He in a trap, lowest ¹Pᵉ state: a lower bound from the local energy, built term by term

Electrons 1 and 2 move around a fixed nucleus of charge 2. Their distances from it are a and b, and from each other u, and ∇ acts on the coordinates of both. A harmonic trap of frequency 0.025 pulls both towards the nucleus. E is the lowest level with orbital angular momentum 1 and even parity whose spatial wave function is symmetric in 1 and 2. In atomic units
  H = −∇²/2 + V, with V = −2/a − 2/b + 1/u + a²/3200 + b²/3200.
A large variational calculation gives E ≈ −0.554902 (computed). The task is to prove a lower bound without a basis set.

Use Hylleraas's coordinates s = a + b, t = a − b and u. Let p = ab, and let c = (a² + b² − u²)/(2ab) be the cosine of the angle at the nucleus. So V = 1/u − 2s/p + s²/6400 + t²/6400, and the configurations are |t| ≤ u ≤ s. The Cartesian coordinates x₁, y₁, x₂, y₂ are measured from the nucleus. The lowest state with angular momentum 0 about the z axis is unique and has no nodes beyond those that its symmetry forces, so it is χ times a function of s, t and u that is even in t, where χ = (x₁y₂ − y₁x₂)st. As ∇²χ = 0, ∇²(χf) = χΔf, where Δf = ∇²f + 2∇χ·∇f/χ. Then
  |∇s|² = 2, |∇t|² = 2, |∇u|² = 2, ∇s·∇t = 0, ∇s·∇u = s(1 − c)/u, ∇t·∇u = t(1 + c)/u, Δs = 4/s + 4s/p, Δt = 4/t − 4t/p, Δu = 12/u.

The local energy of φ = χ exp(−S) is
  W = Hφ/φ = V + ΔS/2 − |∇S|²/2.
For any state ψ of this form, integration by parts gives ⟨ψ|H − W|ψ⟩ = ∫|∇ψ − ψ∇φ/φ|²/2 ≥ 0, so E ≥ inf W (Barta's inequality). Here S must be finite inside the region. It may have cusps, but no kink across a surface, which would add a delta function to W. W is concave in the coefficients of S, so optimizing them is a convex problem with one constraint for each configuration, and only a few constraints are active. Adding a multiple of f to S changes W at the rate Δf/2 − ∇S·∇f. It can raise the best bound by at most its coefficient times the sum of these rates, weighted by the active constraints' Lagrange multipliers. Limits are for ε → 0⁺. Where W diverges, the constraint is that its leading coefficient is not negative, and the rates are those of that coefficient. The rates use the printed coefficients. Multipliers and optimized values are only computed. The multipliers add up to 1, apart from those where W diverges, and negligible ones are left out. “Proved” means that W ≥ the bound, with its denominators cleared, was verified rigorously for all configurations by Bernstein subdivision. Proved bounds are rounded down, and the gaps and their percentages come from the bounds and E as printed.

Start with S = αs + βu + γ(a² + b²), for which
  W = 2α/s + (6β + 1)/u + 10γ − β² + 2γa/s + 2γa/t + 2γb/s − 2γb/t + 2(α − 1)s/p + s²/6400 + t²/6400 − (α + γa + γb)² − (γa − γb)² − βs(1 − c)(α + γa + γb)/u − βt(1 + c)(γa − γb)/u.
With γ = −0.0125, β = −0.02 and α = 1.016, E ≥ −0.618 is proved, which leaves a gap of 0.063 to the computed E.
At the optimum, the active constraints are:
  (1) s = 11.6, t = 9.6, u = 9.6 (in line on the same side of the nucleus): multiplier 0.57
  (2) s = 11, t = 0, u = 11 (in line on opposite sides of the nucleus): multiplier 0.43
  (3) s = 1/ε, t = 0, u = 1/ε (both far away, in line on opposite sides of the nucleus): ε²W → 1/6400 − γ², multiplier 160
Constraint (1) lies on u = t, where
  W = 2α/s + γ(s + t)/s + γ(s − t)/s + (6β + 1)/t + γ(s + t)/t − γ(s − t)/t + 10γ + s²/6400 + t²/6400 + 8(α − 1)s/(s² − t²) − (α + 0.5γ(s + t) + 0.5γ(s − t))² − (β + 0.5γ(s + t) − 0.5γ(s − t))².

Each new term comes from a scan of simple ones, with constants sized from the variational wave function. Every candidate in turn is added, with all the coefficients roughly optimized, and one is picked by how much of the gap it closes, with a penalty for a long Δf. The other candidates shown are sampled afterwards, favouring those that gain, but leaving out any that beat it or nearly tie. Pairs of the candidates shown are tried too, though some may be skipped. A pair is kept only if it looks clearly better than those tried that include the term picked and have no tiny coefficient. The search also tries dropping a term that it added earlier, or changing any constant in it. These tries are reported only when they are adopted.

Round 1. About 100 candidates are tried for a term δf, including these:
  f = t⁴/(10 + s)⁴, Δf = 40t²/(10 + s)⁴ − 16t⁴/(p(10 + s)⁴) − 16t⁴/(s(10 + s)⁵) − 16st⁴/(p(10 + s)⁵) + 40t⁴/(10 + s)⁶.
  f = t²/u, Δf = −4t²(3 + c)/u³ + 12/u − 8t²/(up).
  f = t⁴/(30 + s)⁴, Δf = 40t²/(30 + s)⁴ − 16t⁴/(p(30 + s)⁴) − 16t⁴/(s(30 + s)⁵) − 16st⁴/(p(30 + s)⁵) + 40t⁴/(30 + s)⁶.
  f = 1/(50 + s + u), Δf = −4/(s(50 + s + u)²) − 12/(u(50 + s + u)²) − 4s/(p(50 + s + u)²) + 8/(50 + s + u)³ + 4s(1 − c)/(u(50 + s + u)³).
  f = t²/s, Δf = 12/s − 12t²/(sp).
With all the coefficients optimized again:
  f | rates at (1), (2), (3) | weighted sum | best δ | bound
  t⁴/(10 + s)⁴ | −0.019, 0, 0 | −0.011 | −1.3 | −0.610
  t²/u | −3.6, 0.55, 0 | −1.8 | −0.068 | −0.577
  t⁴/(30 + s)⁴ | −0.0013, 0, 0 | −0.00074 | −27 | −0.609
  1/(50 + s + u) | −0.000290, 0.000403, 0 | 0.0000080 | no gain (meaning under about 1% of what is left to gain)
  t²/s | −2.3, 0.55, 0 | −1.1 | −0.11 | −0.585
Keep t²/u, so that S = αs + βu + γ(a² + b²) + δt²/u.
With δ = −0.07, γ = −0.007, β = −0.07 and α = 0.877, E ≥ −0.578 is proved, which leaves a gap of 0.023.
At the optimum, the active constraints are:
  (1) s = 10.34, t = 7.07, u = 9.01 (96° apart as seen from the nucleus): multiplier 0.87
  (2) s = 9.3, t = 0, u = 3.6 (46° apart as seen from the nucleus): multiplier 0.13

Round 2. About 100 candidates are tried for a term ηf, including these:
  f = u³/s², Δf = 12u(3 + c)/s² + 4u³/s⁴ − 8u³/(s²p).
  f = ln(3 + u), Δf = 12/(u(3 + u)) − 2/(3 + u)².
  f = ln(20 + u²), Δf = 28/(20 + u²) − 8u²/(20 + u²)².
  f = u³/s, Δf = 6u(7 + c)/s − 4u³/(sp).
  f = t²/(20 + u²), Δf = 12/(20 + u²) − 8t²/(p(20 + u²)) − 4t²(9 + 2c)/(20 + u²)² + 16t²u²/(20 + u²)³.
  f = t²/(s + u), Δf = 4(3s³u − 5s²t² − 9st²u + t⁴)/(su(s + u)(s² − t²)).
With all the coefficients optimized again:
  f | rates at (1), (2) | weighted sum | best η | bound
  u³/s² | −0.17, 0.80 | −0.044 | no gain
  ln(3 + u) | −0.0219, 0.156 | 0.0012 | no gain
  ln(20 + u²) | −0.044, 0.27 | −0.0032 | −0.42 | −0.5763
  u³/s | −1.02, 7.28 | 0.059 | no gain
  t²/(20 + u²) | −0.013, 0.18 | 0.012 | 0.23 | −0.5750
  t²/(s + u) | −0.14, 0.47 | −0.061 | −0.096 | −0.5720
Keep t²/(s + u), so that S = αs + βu + γ(a² + b²) + δt²/u + ηt²/(s + u).
With η = −0.1, δ = −0.05, γ = −0.001, β = −0.076 and α = 0.806, E ≥ −0.5723 is proved, which leaves a gap of 0.017.
At the optimum, the active constraints are:
  (1) s = 10.5, t = 6.86, u = 8.85 (89° apart as seen from the nucleus): multiplier 0.97
  (2) s = 6.4, t = 0, u = 3 (56° apart as seen from the nucleus): multiplier 0.03
  (3) s = ε, t = 0, u = ε (both at the nucleus, in line on opposite sides of the nucleus): εW → 10α + 6β + 6δ + 3η − 7, multiplier 0.0046

Round 3. About 90 candidates are tried for a term ζf, including these:
  f = u/(3 + s), Δf = 12/(u(3 + s)) − 2s(1 − c)/(u(3 + s)²) − 4u/(s(3 + s)²) − 4su/(p(3 + s)²) + 4u/(3 + s)³.
  f = u/(10 + s), Δf = 12/(u(10 + s)) − 2s(1 − c)/(u(10 + s)²) − 4u/(s(10 + s)²) − 4su/(p(10 + s)²) + 4u/(10 + s)³.
  f = t²/(100 + t²), Δf = 12/(100 + t²) − 8t²/(p(100 + t²)) − 28t²/(100 + t²)² + 8t⁴/(p(100 + t²)²) + 16t⁴/(100 + t²)³.
  f = ln(20 + u²).
  f = t²/(30 + s²), Δf = 12/(30 + s²) − 8t²/(p(30 + s²)) − 12t²/(30 + s²)² − 8s²t²/(p(30 + s²)²) + 16s²t²/(30 + s²)³.
  f = ln(30 + u), Δf = 12/(u(30 + u)) − 2/(30 + u)².
With all the coefficients optimized again:
  f | rates at (1), (2), (3) | weighted sum | best ζ | bound
  u/(3 + s) | −0.0026, 0.14, 2 | 0.011 | 0.082 | −0.5714
  u/(10 + s) | −0.0035, 0.083, 0.6 | 0.0019 | 0.26 | −0.5715
  t²/(100 + t²) | −0.018, 0.06, 0 | −0.016 | −0.57 | −0.5653
  ln(20 + u²) | −0.027, 0.32, 0 | −0.017 | −0.27 | −0.5697
  t²/(30 + s²) | 0.0039, 0.085, 0 | 0.0063 | 0.10 | −0.5714
  ln(30 + u) | −0.0028, 0.042, 0.2 | −0.00054 | −5.2 | −0.5708
Keep t²/(100 + t²), so that S = αs + βu + γ(a² + b²) + δt²/u + ηt²/(s + u) + ζt²/(100 + t²).
With ζ = −0.6, η = −0.16, δ = −0.007, γ = 0.0002, β = −0.052 and α = 0.786, E ≥ −0.5655 is proved, which leaves a gap of 0.011.
At the optimum, the active constraints are:
  (1) s = 10.86, t = 6.48, u = 8.62 (81° apart as seen from the nucleus): multiplier 0.88
  (2) s = 4.8, t = 1.9, u = 4.8 (in line on opposite sides of the nucleus): multiplier 0.12
  (3) s = ε + ε², t = ε, u = ε (both at the nucleus, in line on the same side of the nucleus): ε²W → 4α − 8δ − 5η − 4, multiplier 0.028

Round 4. The term t²/u now adds little, as the others alone can reach −0.5656.
Drop it, so that S = αs + βu + γ(a² + b²) + ηt²/(s + u) + ζt²/(100 + t²).
With ζ = −0.6, η = −0.17, γ = −0.0002, β = −0.05 and α = 0.788, E ≥ −0.5658 is proved, which leaves a gap of 0.011.
At the optimum, the active constraints are:
  (1) s = 11.55, t = 7.34, u = 9.07 (73° apart as seen from the nucleus): multiplier 0.76
  (2) s = 5.89, t = 2.25, u = 5.89 (in line on opposite sides of the nucleus): multiplier 0.24
  (3) s = ε + ε², t = ε, u = ε (both at the nucleus, in line on the same side of the nucleus): ε²W → 4α − 5η − 4, multiplier 0.022

Round 5. About 90 candidates are tried for a term δf, including these:
  f = 1/(50 + s + u).
  f = t²/(30 + s²).
  f = ln(0.5 + s − u), Δf = 4/(s(0.5 + s − u)) − 12/(u(0.5 + s − u)) + 4s/(p(0.5 + s − u)) − 4/(0.5 + s − u)² + 2s(1 − c)/(u(0.5 + s − u)²).
  f = st²/(s² + t²), Δf = 4(3s² − t²)(s² + 2st − t²)(s² − 2st − t²)/(s(s² + t²)²(s² − t²)).
With all the coefficients optimized again:
  f | rates at (1), (2), (3) | weighted sum | best δ | bound
  1/(50 + s + u) | 0.000037, 0.000047, −0.0016 | 0.0000042 | no gain
  t²/(30 + s²) | 0.023, 0.060, 0 | 0.032 | 0.14 | −0.5633
  ln(0.5 + s − u) | −0.26, 1.8, 8 | 0.41 | 0.0029 | −0.5653
  st²/(s² + t²) | −0.0630, 0.373, −2 | −0.0024 | no gain
Keep t²/(30 + s²), so that S = αs + βu + γ(a² + b²) + ηt²/(s + u) + ζt²/(100 + t²) + δt²/(30 + s²).
With δ = 0.14, ζ = −0.67, η = −0.184, γ = 0, β = −0.054 and α = 0.788, E ≥ −0.5635 is proved, which leaves a gap of 0.0086.
At the optimum, the active constraints are:
  (1) s = 10.9, t = 6.09, u = 7.95 (69° apart as seen from the nucleus): multiplier 0.66
  (2) s = 5.5, t = 3, u = 5.5 (in line on opposite sides of the nucleus): multiplier 0.13
  (3) s = 9, t = 0, u = 7 (102° apart as seen from the nucleus): multiplier 0.11
  (4) s = 12.6, t = 11, u = 12.6 (in line on opposite sides of the nucleus): multiplier 0.1
  (5) s = ε, t = 0, u = ε (both at the nucleus, in line on opposite sides of the nucleus): εW → 10α + 6β + 3η − 7, multiplier 0.00038

Round 6. About 90 candidates are tried for a term κf, including these:
  f = u²/(10 + s)³, Δf = 28/(10 + s)³ − 12s(1 − c)/(10 + s)⁴ − 12u²/(s(10 + s)⁴) − 12su²/(p(10 + s)⁴) + 24u²/(10 + s)⁵.
  f = 1/(50 + s + u).
  f = u²/(30 + s)³, Δf = 28/(30 + s)³ − 12s(1 − c)/(30 + s)⁴ − 12u²/(s(30 + s)⁴) − 12su²/(p(30 + s)⁴) + 24u²/(30 + s)⁵.
  f = su, Δf = 2s(7 − c)/u + 4u/s + 4su/p.
With all the coefficients optimized again:
  f | rates at (1), (2), (3), (4), (5) | weighted sum | best κ | bound
  u²/(10 + s)³ | 0.0010, −0.0029, −0.000075, −0.0048, 0 | −0.00021 | −1.4 | −0.5632
  1/(50 + s + u) | 0.000027, −0.000098, 0.00017, −0.0000052, −0.0064 | 0.000021 | 100 | −0.5627
  u²/(30 + s)³ | 0.000108, −0.000147, −0.0000253, −0.000548, 0 | −0.0000054 | no gain
  su | 1.3, 4.7, −3.5, 3.7, 0 | 1.5 | 0.0023 | −0.5617
Keep su, so that S = αs + βu + γ(a² + b²) + ηt²/(s + u) + ζt²/(100 + t²) + δt²/(30 + s²) + κsu.
With κ = 0.002, δ = 0.2, ζ = −0.68, η = −0.169, γ = −0.0023, β = −0.073 and α = 0.7945, E ≥ −0.5619 is proved, which leaves a gap of 0.0070.

In all, S = 0.7945s − 0.073u − 0.0023(a² + b²) − 0.169t²/(s + u) − 0.68t²/(100 + t²) + 0.2t²/(30 + s²) + 0.002su
gives E ≥ −0.5619. The gap is 11% of the first one. Optimized, all the terms give −0.5617, and leaving out one that was added earlier would give:
  without t²/(s + u): −0.610
  without t²/(100 + t²): −0.5692
  without t²/(30 + s²): −0.5654